Band minimum with anisotropic spin–orbit coupling, in a hexagonal lattice with plane group p6

A spin-½ particle in the infinite plane has H = p² + 0.5 p₁σy − 0.25 p₂σx + V, where p₁ and p₂ are the components of −i∇ along ∇x and across it (on the side of ∇y), and

V = 0.4 C₁ + 0.3 C₂
C₁ = cos(2x − y) + cos(x − 2y) + cos(x + y)
C₂ = cos(3x − y) + cos(2x − 3y) + cos(x + 2y)

The coordinates are the phases bᵢ·r of the cell's reciprocal basis, so ∇² = ∂x² + ∂x∂y + ∂y², with energies in units of ħ²b₁²/2m. Reciprocal vectors G = (h, j) have integer entries, and |G|² = h² + hj + j². Bound its least energy E₁ over all Bloch vectors. Γ is the point k = 0.

Bounds are rounded outwards (lower ones down, upper ones up), and squared distances are rounded up. Percentages come from the printed numbers.

Term by term V ≥ −(0.4×3 + 0.3×3) = −2.1, and subdividing the cell proves V ≥ v = −0.848. First bound E₀, the least energy of p² + V, whose eigenfunction is positive and so fully symmetric.

function | t = p² | mean square
f₁ = 1 | 0 | 1
f₂ = cos x + cos y + cos(x − y) | 1 | 3/2
f₃ = cos(2x − y) + cos(x − 2y) + cos(x + y) | 3 | 3/2
f₄ = cos 2x + cos 2y + cos(2x − 2y) | 4 | 3/2
f₅ = cos(3x − y) + cos(2x − 3y) + cos(x + 2y) | 7 | 3/2
f₆ = cos(3x − 2y) + cos(2x + y) + cos(x − 3y) | 7 | 3/2
f₇ = cos 3x + cos 3y + cos(3x − 3y) | 9 | 3/2
f₈ = cos(4x − 2y) + cos(2x − 4y) + cos(2x + 2y) | 12 | 3/2
f₉ = cos(4x − 3y) + cos(3x + y) + cos(x − 4y) | 13 | 3/2
f₁₀ = cos 4x + cos 4y + cos(4x − 4y) | 16 | 3/2
f₁₁ = cos(5x − 2y) + cos(3x − 5y) + cos(2x + 3y) | 19 | 3/2

C₁f₁ = f₃
C₂f₁ = f₅
Vf₁ = 0.4 f₃ + 0.3 f₅
C₁f₃ = (3/2) f₁ + f₃ + f₇ + (1/2) f₈
C₂f₃ = (1/2) f₂ + (1/2) f₄ + (1/2) f₆ + (1/2) f₉ + (1/2) f₁₀ + (1/2) f₁₁
Vf₃ = 0.6 f₁ + 0.15 f₂ + 0.4 f₃ + 0.15 f₄ + 0.15 f₆ + 0.4 f₇ + 0.2 f₈ + 0.15 f₉ + 0.15 f₁₀ + 0.15 f₁₁

Orthogonal to f₁ and f₃, p² + V ≥ t + v ≥ 1 − 0.848 = 0.152. So E = −0.094 is a lower bound if the Schur complement of p² + V − E on f₁ and f₃ is nonnegative. Each other function lowers that by at most the product of its couplings over t + v − E, which leaves [[a, b], [b, c]], with
a = 0.094 − 0.135/6.246 ≥ 0.0723
c = 5.241 − 0.03375/0.246 − 0.03375/3.246 − 0.03375/6.246 − 0.24/8.246 − 0.06/11.246 − 0.03375/12.246 − 0.03375/15.246 − 0.03375/18.246 ≥ 5.0467
b = 0.6
As a > 0 and ac ≥ b², E₀ ≥ −0.094. From above, f₁ + u f₃ has energy (1.2 u + 5.1 u²)/(1 + 1.5 u²), and u = −0.12 gives E₀ ≤ −0.069. More functions give −0.08845 ≤ E₀ ≤ −0.08844.

Without V the least energy is min [p² − 0.5 |p|] = −0.0625, so E₁ ≥ −0.9105. Multiplying the minimizing spinor plane wave by that eigenfunction gives E₁ ≤ E₀ − 0.0625 ≤ −0.1509. Completing squares, H = (p₁ + 0.25σy)² + (p₂ − 0.125σx)² − 0.078125 + V. A gauge field, even a matrix one, can't bring the kinetic energy below that of the spinor's modulus, so this diamagnetic inequality gives E₁ ≥ E₀ − 0.078125 ≥ −0.1666. Or give a share s of p² to the spin terms and the rest to V, and add the two parts' least energies. These rows include the best of s = 0.1, 0.2, …, 0.9:

s | spin part ≥ | lattice part ≥ | E₁ ≥
0.3 | −0.2084 | −0.1202 | −0.3286
0.5 | −0.1250 | −0.1575 | −0.2825
0.7 | −0.0893 | −0.2265 | −0.3158

V's symmetries that keep the two axes, with the spin turned to match, and time reversal leave 1/2 of the zone, a quadrilateral with corners (2/3, −1/3), (1/3, 1/3), (1/3, −2/3) and (−1/3, 2/3). Keep 218 spinor waves, and use H ≥ p² − 0.5 |p| − 0.848 on the rest, with |p| ≥ |G| − max |k|, in a Schur complement at energy 0.4, to get a lower matrix. Cut the domain into cells, and let μ be the lower matrix's least eigenvalue at k, which is at most the lowest band there. For any point c, μ − |k − c|² is concave in k, so its least value at the corners bounds the whole cell. With rounded entries, eight triangles give E₁ ≥ −0.1584:

corners | μ there | c | squared distance to c | least difference
(1/6, 1/6), (−1/6, 1/3), (−1/3, 2/3) | −0.1366, −0.0815, −0.0245 | (0.03, 0.3) | 0.0183, 0.0333, 0.1333 | −0.1578
(1/6, 1/6), (0, 0), (−1/6, 1/3) | −0.1366, −0.0920, −0.0815 | (0.11, 0.15) | 0.0045, 0.0511, 0.0595 | −0.1431
(1/6, 1/6), (1/3, 1/3), (−1/3, 2/3) | −0.1366, −0.0245, −0.0245 | (0.03, 0.3) | 0.0183, 0.1033, 0.1333 | −0.1578
(1/3, −1/6), (0, 0), (1/6, 1/6) | −0.1366, −0.0920, −0.1366 | (0.25, 0) | 0.0209, 0.0625, 0.0209 | −0.1575
(1/2, −1/2), (1/3, −2/3), (0, 0) | −0.0122, −0.0245, −0.0920 | (0.13, −0.27) | 0.1047, 0.1181, 0.0547 | −0.1467
(2/3, −1/3), (1/3, −1/6), (1/6, 1/6) | −0.0245, −0.1366, −0.1366 | (0.28, 0) | 0.1318, 0.0218, 0.0218 | −0.1584
(2/3, −1/3), (1/3, 1/3), (1/6, 1/6) | −0.0245, −0.0245, −0.1366 | (0.3, 0.03) | 0.1333, 0.1033, 0.0183 | −0.1578
(2/3, −1/3), (1/2, −1/2), (0, 0) | −0.0245, −0.0122, −0.0920 | (0.27, −0.13) | 0.1181, 0.1047, 0.0547 | −0.1467

Ritz's value at (1/4, 0), found by the bisection below, gives E₁ ≤ −0.151619. The slack is the distance to the best upper bound, as a share of E₀ − E₁ ≈ 0.0632. Now bisect the worst cell repeatedly, each half keeping its parent's bound if that is better. Here the corner values and distances aren't rounded.

method | E₁ ≥ | slack | time
diamagnetic | −0.1666 | 24% | –
sharing, s = 0.5 | −0.2825 | 207% | –
two triangles | −0.3578 | 326% | 62 ms
eight triangles | −0.1581 | 10% | 0.4 s
30 triangles | −0.15176 | 0.22% | 1.5 s
120 triangles | −0.151621 | 0.0032% | 7.3 s

So −0.151621 ≤ E₁ ≤ −0.151619. At Γ the band is at least −0.0920, so the minimum isn't there. The spin terms gain between 1.01 and 1.02 times what they do without V. At other couplings:

spin–orbit terms times | E₀ − E₁ | without V | a near-best k
0.5 | [0.0157, 0.0158] | 0.0156 | (0.13, 0)
1 | [0.0631, 0.0632] | 0.0625 | (0.25, 0)
1.5 | [0.1422, 0.1423] | 0.1406 | (0.38, 0)